Two coupled potential curves

(a) A particle on the line with two internal states has H = −d²/dx² + [[V₁, C], [C, V₂]] (ħ²/2m = 1), with V₁ = x², V₂ = x² + 1 and C = x. Enclose its lowest energy E₀.
(b) As in (a), with V₂ = x² + 4.

Bounds are rounded outwards (lower ones down, upper ones up). Gaps and percentages come from the rounded numbers as printed.

(a) Each channel obeys −d²/dx² ≥ W′ − W² with a W of its own. So with Uᵢ = Vᵢ + Wᵢ′ − Wᵢ², H ≥ E if U₁ > E and (U₁ − E)(U₂ − E) ≥ C² everywhere.

Take W₁ = W₂ = 2x/3, and E = 1/2. Then
  U₁ − E = 5x²/9 + 1/6
  U₂ − E = 5x²/9 + 7/6
  (U₁ − E)(U₂ − E) − C² = 25x⁴/81 − 7x²/27 + 7/36 = (7/81)(x² − 3/2)² + 2x⁴/9
so E₀ ≥ 1/2 = 0.5.

Upper bound. Put exp(−a(x − bᵢ)²/2) in channel i, with overlap exp(−a(b₁ − b₂)²/4). For a = 1, b₁ = 0 and b₂ = 1, the channels' energies are 1/2 + 1/2 = 1 and 1/2 + 1/2 + 2 = 3, and their coupling is e^(−1/4)/2. So E₀ ≤ 2 − √(1² + e^(−1/2)/4) < 0.927.

So 0.500 ≤ E₀ ≤ 0.927, a gap of 52% of the height above the lower adiabatic curve's minimum (0.829). Numerically (uncertified) E₀ ≈ 0.8287. On the same scale the lower bound misses it by 40%, and the upper by 12%.

(b) Take W₁ = W₂ = 7x/8, and E = 43/50. Then
  U₁ − E = 15x²/64 + 3/200
  U₂ − E = 15x²/64 + 803/200
  (U₁ − E)(U₂ − E) − C² = 225x⁴/4096 − 71x²/1280 + 2409/40000 = (225/4096)(x² − 568/1125)² + 52/1125
so E₀ ≥ 43/50 = 0.86.

For a = 1, b₁ = 0 and b₂ = 1, the channels' energies are 1/2 + 1/2 = 1 and 1/2 + 1/2 + 5 = 6, and their coupling is e^(−1/4)/2. So E₀ ≤ 7/2 − √((5/2)² + e^(−1/2)/4) < 0.970.

So 0.860 ≤ E₀ ≤ 0.970, a gap of 12% of the height above the lower adiabatic curve's minimum (0.914). Numerically (uncertified) E₀ ≈ 0.9143. On the same scale the lower bound misses it by 5.9%, and the upper by 6.1%.